Ground-state phase diagram of the 3-state Potts model on the sodalite net

The infinite sodalite net has sites (2,1,0), (1,2,0), (2,0,1), (0,2,1), (1,0,2), (0,1,2), repeated with periods (2,2,2), (2,−2,2) and (−2,2,2), with metric R² = x² + y² + z². Each site has one of 3 colours s, and H = Σ J δ(sᵢ, sⱼ), counting each pair once, with couplings labelled by symmetry class.

class | R² | example | pairs per site
1 | 2 | (2,1,0) to (1,2,0) | 2
2 | 4 | (2,−1,0) to (2,1,0) | 1
4 | 8 | (2,1,0) to (0,1,2) | 2

Bound the ground-state energy per site, E₀, for all real J₁, J₂ and J₄.

With spatial averages P = ⟨δ(sᵢ, sⱼ)⟩, the energy per site is E = 2J₁P₁ + J₂P₂ + 2J₄P₄. An inequality that holds in every state of a small cluster can be averaged over all the cluster's symmetry images. That makes it a linear constraint on these moments in any configuration, periodic or not. Below, a, b, c, … are the values on a cluster's sites, in order, and brackets give the classes of their pairs.

On the right triangle a (2,−1,0), b (2,1,0), c (2,0,1) [ac, bc in class 1; ab in 2], weights 1, 1, −1 give ⟨Σ N²⟩ = 3 − 4P₁ + 2P₂ ≥ 1, or L₁ = 1 − 2P₁ + P₂ ≥ 0. Here N is the total weight of the sites of one colour, and 3 integers with a given sum have the least Σ N² when as equal as possible.
On the 4-site cluster a (2,0,1), b (2,1,0), c (1,2,0), d (0,2,1) [ab, bc, cd in 1; da in 4], one of a = b, b = c, c = d, d ≠ a must fail. Their failure rates obey 3(1 − P₁) + (P₄) ≥ 1, or L₂ = 2 − 3P₁ + P₄ ≥ 0.
On the square a (2,0,−1), b (2,−1,0), c (2,1,0), d (2,0,1) [ab, ac, bd, cd in 1; ad, bc in 2], unit weights give ⟨Σ N²⟩ = 4 + 8P₁ + 4P₂ ≥ 4+1+1, or L₃ = −1 + 4P₁ + 2P₂ ≥ 0.
On a (1,0,−2), b (2,0,−1), c (1,−2,0), d (2,−1,0), e (2,1,0), f (1,2,0), g (2,0,1), k (1,0,2), with [ab] for δ(a, b), add these lines, whose means follow the arrows:
  2([ab] + [bd] + [be] + [cd] + [dg] + [ef] + [eg] + [gk]) → 16P₁
  2([bg] + [de]) → 4P₂
  −([ac] + [af] + [ck] + [fk]) → −4P₄
Over 3⁸ states the least sum is 0, so L₄ = 4P₁ + P₂ − P₄ ≥ 0.
On the sites of L₄, add:
  −([ab] + [bd] + [be] + [cd] + [dg] + [ef] + [eg] + [gk]) → −8P₁
  [bg] + [de] → 2P₂
  [ac] + [af] + [ck] + [fk] → 4P₄
Over 3⁸ states the least sum is −4, so L₅ = 2 − 4P₁ + P₂ + 2P₄ ≥ 0.
On a (2,0,−1), b (0,2,−1), c (2,−1,0), d (2,1,0), e (−1,2,0), f (1,2,0), g (2,0,1), k (0,2,1), l (0,−1,2), m (−1,0,2), o (1,0,2), p (0,1,2), add:
  −2([ad] + [bf] + [cg] + [ek] + [lo] + [mp]) − 4([df] + [dg] + [fk] + [go] + [kp] + [op]) → −36P₁
  [ag] + [bk] + [cd] + [ef] + [lp] + [mo] → 6P₂
  4([dp] + [fo] + [gk]) → 12P₄
  [af] + [bd] + [co] + [ep] + [gl] + [km] − ([dk] + [do] + [fg] + [fp] + [gp] + [ko]) → 0, in a further class 3, with R² = 6
  [ae] + [al] + [bc] + [bm] + [cm] + [el] − ([ap] + [bo] + [ck] + [dm] + [eg] + [fl]) → 0, in a further class 7, with R² = 14
Over 3¹² states the least sum is −20, so L₆ = 10 − 18P₁ + 3P₂ + 6P₄ ≥ 0.
On a cluster of 12 sites, optimized weights (not listed), checked on all 3¹² states, give L₇ = 19 − 36P₁ + 9P₂ + 10P₄ ≥ 0.

These, with the obvious P₁ ≥ 0, P₂ ≥ 0, 1 − P₂ ≥ 0, P₄ ≥ 0 and 1 − P₄ ≥ 0, enclose a polytope with 14 vertices. As E is linear, its least value at a vertex bounds E₀ from below.

vertex | k with Lₖ = 0 | P₁ | P₂ | P₄ | E
I | 1, 2 | 1 | 1 | 1 | 2J₁ + J₂ + 2J₄
II | 1, 5 | 1/2 | 0 | 0 | J₁
III | 3 | 1/4 | 0 | 0 | J₁/2
IV | 4 | 0 | 1 | 1 | J₂ + 2J₄
V | 1, 2, 6, 7 | 5/6 | 2/3 | 1/2 | (5J₁ + 2J₂ + 3J₄)/3
VI | 2 | 2/3 | 1 | 0 | (4J₁ + 3J₂)/3
VII | 2, 5, 6 | 2/3 | 2/3 | 0 | (4J₁ + 2J₂)/3
VIII | 1 | 1/2 | 0 | 1 | J₁ + 2J₄
IX | 3, 4 | 1/4 | 0 | 1 | (J₁ + 4J₄)/2
X | – | 0 | 1 | 0 | J₂
XI | 3 | 0 | 1/2 | 0 | J₂/2
XII | 3, 4 | 0 | 1/2 | 1/2 | (J₂ + 2J₄)/2
XIII | 5, 6, 7 | 2/3 | 5/12 | 1/8 | (16J₁ + 5J₂ + 3J₄)/12
XIV | 1, 5, 7 | 5/8 | 1/4 | 1/8 | (5J₁ + J₂ + J₄)/4

Periodic structures realize these:
I: colour 1 everywhere.
II: colour 1 at (2,1,0), (2,0,1), (1,0,2); otherwise colour 2, with periods (2,2,2), (2,−2,2), (−2,2,2) (6-site cell).
III: colour 1 at (1,2,0), (2,0,1); colour 2 at (1,0,2), (0,1,2); otherwise colour 3, with periods (2,2,2), (2,−2,2), (−2,2,2) (6-site cell).
IV: colour 1 at (2,0,1), (0,2,1); colour 2 at (2,1,0), (0,1,2); otherwise colour 3, with periods (2,2,2), (2,−2,2), (−2,2,2) (6-site cell).
V: colour 1 where x − z ≡ 1, 2, 3 mod 8; otherwise colour 2 (12-site cell).
VI: colour 1 at (2,0,1), (1,0,2), (3,0,2), (0,1,2), (0,3,2), (2,0,3); otherwise colour 2, with periods (4,0,0), (0,4,0), (0,0,4) (12-site cell).
VII: colour 1 at (2,1,0), (1,2,0), (3,2,0), (0,2,1), (0,3,2), (0,2,3); otherwise colour 2, with periods (4,0,0), (0,4,0), (0,0,4) (12-site cell).
VIII: colour 1 where x − y + z ≡ 1 mod 4; otherwise colour 2 (12-site cell).
IX: colour 1 at (1,2,0), (2,0,1), (0,2,1), (1,0,2); colour 2 at (2,1,0), (3,2,0), (3,0,2), (0,1,2); otherwise colour 3, with periods (4,0,0), (0,4,0), (0,0,4) (12-site cell).
X: colour 1 at (0,1,2), (0,3,2); colour 2 at (1,2,0), (3,2,0), (2,0,1), (2,0,3); otherwise colour 3, with periods (4,0,0), (0,4,0), (0,0,4) (12-site cell).
XI: colour 1 at (3,2,0), (0,1,2), (2,0,3); colour 2 at (1,2,0), (2,0,1), (0,3,2); otherwise colour 3, with periods (4,0,0), (0,4,0), (0,0,4) (12-site cell).
XII: colour 1 at (2,0,−1), (0,2,−1), (−2,1,0), (3,2,0), (5,2,0), (−2,3,0), (6,0,1), (3,0,2), (0,1,2), (0,3,2), (0,2,5), (1,0,6); colour 2 at (3,0,−2), (0,1,−2), (0,3,−2), (2,1,0), (7,2,0), (2,3,0), (−2,0,1), (0,2,1), (1,0,2), (−2,0,3), (1,2,4), (0,2,7); otherwise colour 3, with periods (0,4,0), (4,0,4), (−4,0,8) (36-site cell).

No structure was found for XIII or XIV, so the bounds do not meet everywhere. At J₁ = −21, J₂ = 11, J₄ = 6, for example, XIV and V give −22 ≤ E₀ ≤ −65/3, a gap of 0.75% of the range of the realized vertices' energies, −65/3 to 23. A realized vertex is a ground state wherever no adjacent vertex (in brackets) is lower, for example:
VI: J₁ + 3J₄ ≥ 0 (I), J₂ ≤ 0 (VII), J₁ ≤ 0 (X).
VII: J₁ + 2J₂ ≤ 0 (II), J₁ + 3J₄ ≥ 0 (V), J₂ ≥ 0 (VI), J₄ ≥ J₂ (XIII).
VIII: J₁ + J₂ ≥ 0 (I), J₄ ≤ 0 (II), J₁ ≤ 0 (IX).
IX: J₄ ≤ 0 (III), 2J₂ ≥ J₁ (IV), J₁ ≥ 0 (VIII), J₂ ≥ J₁ + 2J₄ (XII).
X: J₄ ≥ 0 (IV), J₁ ≥ 0 (VI), J₂ ≤ 0 (XI).
XI: J₁ ≥ J₂ (III), J₂ ≥ 0 (X), J₄ ≥ 0 (XII).
XII: J₂ + 2J₄ ≥ 0 (IV), J₁ + 2J₄ ≥ J₂ (IX), J₄ ≤ 0 (XI).

The last table starts from the box in which each moment has its own range, and admits the Lₖ by cluster size. It counts the region's vertices and those that a structure realizes. The searches whose results were kept took 0.7 s.

inequalities | vertices | realized | relative volume
none | 8 | 3 | 1.57
up to 3 sites | 8 | 5 | 1.18
up to 4 sites | 11 | 9 | 1.02
up to 8 sites | 12 | 11 | 1.001
up to 12 sites | 14 | 12 | 1.000